Six strictly correlated electrons in a dome-shaped dot

In the continuous plane, six electrons have a density ρ ∝ (1 − r²/4)³ for r < 2. Pairs at distance d repel with w = 1/d. V is the least mean repulsion of any plan, a joint distribution of the 6 positions with density ρ.

Bounds on V are rounded outwards (lower ones down, upper ones up), and percentages come from the printed numbers unless stated otherwise.

A first bound uses only ∫r²ρ = 6·0.8 = 4.8. As Σ_{i<j} d² = 6Σ|r_i|² − |Σr_i|², the mean d² of the 15 pairs is at most (2/5)·4.8 = 1.92, and since w is falling and convex in d², V is at least 15 times w at that d²: V ≥ 10.8.

Upper bounds. The mean number N(r) within r is 1, 2, … at r = 0.422, 0.621, 0.798, 0.980, 1.20. Cut ρ into 2400 thin annuli of equal weight, deal them into 400 equally likely configurations, optimize each one's angles and rotate it at random. Placing electrons at N(r) = t, 1 + t, 2 + t, … for 0 < t < 1 gives V ≤ 13.0895, the zigzag t, 2 − t, 2 + t, 4 − t, 4 + t, … gives 13.0017, and annealing the deal gives 12.9581 (6 s).

Lower bounds. Suppose w ≥ g = u(r) + u(r′) + Σ_{l≤L} K_l(r, r′) cos lθ at all radii and mutual angles θ, where each kernel K_l is positive semidefinite. Summed over all pairs and self-pairs, its term is a sum of squared multipole moments, which average at least those of ρ (zero for l > 0). So V ≥ 5∫ρu + ½∬ρρK₀ − ½Σ∫ρK_l(r, r). A semidefinite program finds g in 18 radial splines, and interval arithmetic checks it everywhere, lowering it slightly where needed. Gaps to the best plan are relative to its repulsion:
L | unknowns | V ≥ | gap | time | g at r = r′ = 0.8
0 | 171 | 10.1493 | 22% | 6 s | 0.625
1 | 342 | 12.3687 | 4.5% | 7 s | 0.873 + 0.329 cos θ
2 | 513 | 12.8745 | 0.65% | 8 s | 1.000 + 0.497 cos θ + 0.122 cos 2θ
3 | 684 | 12.9430 | 0.12% | 10 s | 1.065 + 0.591 cos θ + 0.188 cos 2θ + 0.039 cos 3θ
4 | 855 | 12.9431 | 0.12% | 10 s | 1.065 + 0.592 cos θ + 0.189 cos 2θ + 0.040 cos 3θ
Terms of g under 0.0005 in size are left out.

So 12.9431 ≤ V ≤ 12.9581. What follows is uncertified. In the best plan, multipole fluctuations account for 13% of the unrounded gap (l = 0), 18% (l = 1), 8% (l = 2) and 2% (l = 3). The rest is any other l, w − g on the plan's pairs, and discretization.

The bound's derivative approximates the Kantorovich potential v = δV/δρ; a trap −v would balance the repulsion. The last three columns are averages over the best plan, for an electron at r and for the count within r:
r | N(r) | ρ | v − v(1.5) | r² × outward force | distance to nearest neighbour | count's variance
0.18 | 0.19 | 1.9 | 3.40 | 0.03 | 0.82 | 0.16
0.32 | 0.59 | 1.8 | 3.19 | 0.21 | 0.78 | 0.24
0.45 | 1.13 | 1.6 | 2.89 | 0.54 | 0.79 | 0.11
0.56 | 1.67 | 1.5 | 2.57 | 0.93 | 0.80 | 0.51
0.66 | 2.22 | 1.4 | 2.26 | 1.35 | 0.81 | 0.88
0.75 | 2.73 | 1.2 | 1.97 | 1.85 | 0.86 | 0.45
0.84 | 3.24 | 1.1 | 1.69 | 2.28 | 0.84 | 0.21
0.94 | 3.79 | 0.90 | 1.37 | 2.70 | 0.88 | 0.51
1 | 4.10 | 0.81 | 1.19 | 2.93 | 0.88 | 0.65
1.2 | 4.99 | 0.50 | 0.651 | 3.55 | 0.96 | 0.65
1.3 | 5.33 | 0.37 | 0.413 | 3.80 | 1.0 | 0.33
1.5 | 5.78 | 0.16 | 0 | 4.21 | 1.2 | 0.17

How closely the rounded series for g follow w at r = r′ = 0.8:
θ | w | L = 1 | L = 2 | L = 4
15° | 4.788 | 1.191 | 1.586 | 1.829
30° | 2.415 | 1.158 | 1.491 | 1.672
45° | 1.633 | 1.106 | 1.351 | 1.455
60° | 1.250 | 1.038 | 1.188 | 1.227
75° | 1.027 | 0.958 | 1.023 | 1.026
90° | 0.884 | 0.873 | 0.878 | 0.876
105° | 0.788 | 0.788 | 0.766 | 0.776
120° | 0.722 | 0.709 | 0.691 | 0.715
150° | 0.647 | 0.588 | 0.631 | 0.647
180° | 0.625 | 0.544 | 0.625 | 0.622

Each program's dual is a relaxed pair distribution. In any plan 6 + 2⟨Σ_{i<j} cos lθ⟩ is a mean square, but these distributions need to keep it nonnegative only for l ≤ L:
l | L = 1 | L = 2 | L = 4 | plan
1 | 0.3 | 0.3 | 0.3 | 0.3
2 | −17 | 1.0 | 1.3 | 1.1
3 | 19 | −12 | 0.4 | 0.3
4 | 20 | 24 | 4 | 4
5 | −8 | 2.2 | 12 | 8
6 | 1.9 | 10 | 8 | 12

Some of the plan's configurations, as radii and angles from the outermost, with their repulsion before rounding:
1.0 at 0°, 0.95 at 74°, 0.82 at 288°, 0.77 at 217°, 0.76 at 145°, 0.13 at 20°: repulsion 13.6
1.2 at 0°, 1.1 at 80°, 0.79 at 220°, 0.70 at 292°, 0.69 at 149°, 0.23 at 38°: repulsion 13.3
1.5 at 0°, 1.0 at 130°, 1.0 at 234°, 0.59 at 54°, 0.56 at 310°, 0.29 at 180°: repulsion 12.7
1.4 at 0°, 1.3 at 143°, 0.90 at 247°, 0.65 at 68°, 0.45 at 323°, 0.35 at 173°: repulsion 12.6
1.3 at 0°, 1.3 at 136°, 0.96 at 246°, 0.61 at 67°, 0.43 at 318°, 0.40 at 176°: repulsion 12.7